Bounds on the spread of a 8σ hole in HNGe

HNGe is linear, in the order H–N–Ge along z. It has N–H = 1.01 Å and N–Ge = 1.65 Å. Ĥ is the Coulomb Hamiltonian of 10 electrons (30 more are frozen) in 9 orbitals: 8σ² 9σ² 10σ² 4π⁴ of Hartree–Fock (RHF) in cc-pVDZ, and the 4 virtual combinations closest to the STO-3G space. Its rounded integrals define a finite-basis problem, not the continuum one. Energies are in eV, with totals counted from E(RHF) = −2130.335 Eh. The Fock levels are 8σ −28.70 (66% on N), 9σ −18.71 (49% on N), 10σ −11.47 (84% on Ge), 4π −10.23 (75% on N), 5π 4.82 (76% on Ge), 11σ 11.64 (51% on Ge) and 12σ 19.54. Percentages are uncertified weights of orbitals on atoms and, below, of vectors in excitations i → a of the RHF determinant (only the largest are listed).

ψ is the lowest of 1436 ¹A₁ states (in C₂v). An electron is suddenly removed from 8σ. Bound the probability F(t) that the ion is left less than t above ψ, from k Lanczos steps on the normalized hole state. Their diagonal and off-diagonal elements a_k and b_k are fixed by its first 2k energy moments (ψ comes from an untimed, verified diagonalization). Bounds are rounded outwards. Widths are taken from the printed bounds; other table entries, intermediate steps and diagnostics use unrounded values.

The 8σ spin orbital has occupation 0.9938, and its hole spreads over 2308 ²A₁ states with mean a₁ = 29.738, against Koopmans' 28.70. The variance, b₁² = 7.825², is 38% 8σ 4π → 5π, 17% 8σ 9σ → 12σ and 7.2% 8σ² → 11σ. By Cantelli, F(22) ≤ 7.825²/(7.825² + 7.738²) ≈ 0.506 and F(46) ≥ 16.262²/(7.825² + 16.262²) ≈ 0.811.

With a₂ = 51.281 and b₂ = 16.666, the orthonormal polynomials at t = 34 are p₁ = 4.262/7.825 = 0.5447 and p₂ = (−17.281×0.5447 − 7.825)/16.666 = −1.0343. So a line at 34 can hold at most 1/(1 + 0.5447² + 1.0343²) ≈ 0.423. It does so when the Lanczos matrix is extended to 3×3 with the diagonal element 34 − 16.666×0.5447/(−1.0343) ≈ 42.8, which gives the rounded weights 0.5471 at 24.5, 0.4226 at 34 and 0.0303 at 65.3. By the Chebyshev–Markov–Stieltjes inequalities, its weight below t, without and with that line, encloses the true one: F(34) is in [0.546, 0.970]. No gap is needed.

The chain goes on with (a, b) = (59.4, 26.3), (71.0, 32.3), …, and 32 steps take 170 ms. The table bounds F(t), and its last row the most that any cell of a fine partition of the energy axis can hold:
t | k = 1 | k = 2 | k = 4 | k = 8 | k = 16 | k = 32
22 | [0, 0.506] | [0, 0.280] | [0, 0.182] | [0.002, 0.126] | [0.009, 0.067] | [0.016, 0.021]
26 | [0, 0.815] | [0, 0.774] | [0, 0.756] | [0.015, 0.673] | [0.030, 0.602] | [0.116, 0.454]
28 | [0, 0.954] | [0.006, 0.938] | [0.099, 0.882] | [0.169, 0.850] | [0.266, 0.817] | [0.388, 0.744]
30 | [0, 1] | [0.165, 0.957] | [0.313, 0.922] | [0.476, 0.880] | [0.557, 0.857] | [0.658, 0.837]
32 | [0.076, 1] | [0.385, 0.965] | [0.483, 0.944] | [0.628, 0.903] | [0.716, 0.871] | [0.789, 0.850]
34 | [0.228, 1] | [0.546, 0.970] | [0.599, 0.957] | [0.705, 0.925] | [0.780, 0.885] | [0.825, 0.857]
38 | [0.526, 1] | [0.718, 0.980] | [0.745, 0.972] | [0.794, 0.956] | [0.828, 0.933] | [0.844, 0.903]
46 | [0.811, 1] | [0.844, 0.997] | [0.879, 0.987] | [0.905, 0.978] | [0.931, 0.968] | [0.945, 0.962]
any one line | ≤ 1 | ≤ 0.94 | ≤ 0.82 | ≤ 0.78 | ≤ 0.64 | ≤ 0.42

Diagonalization (uncertified) finds the main lines 0.071 at 23.73 (65% 4π² → 11σ), 0.098 at 24.80 (47% 9σ 4π → 5π), 0.23 at 26.39 (28% 10σ 4π² → 5π²) and 0.20 at 28.60 (25% 9σ 4π → 5π). The widest interval left, at t = 28, is 0.60 eV from the line at 28.60. At k = 32, the moments prove that no state of the ion holds half of the 8σ hole, so the orbital picture fails for it.

For each hole, the same bounds on F at a window's two ends bound the weight in it:
hole | occupation | a₁ | b₁ | k | heaviest Ritz line | window | weight in it
8σ | 0.994 | 29.74 | 7.83 | 32 | 0.344 at 28.17 | 26 to 30 | [0.204, 0.720]
9σ | 0.989 | 19.78 | 6.22 | 32 | 0.500 at 18.39 | 16 to 20 | [0.582, 0.810]
10σ | 0.983 | 11.76 | 4.50 | 32 | 0.937 at 10.85 | 9 to 13 | [0.937, 0.938]
4π | 0.969 | 11.45 | 6.30 | 32 | 0.900 at 9.68 | 8 to 12 | [0.900, 0.901]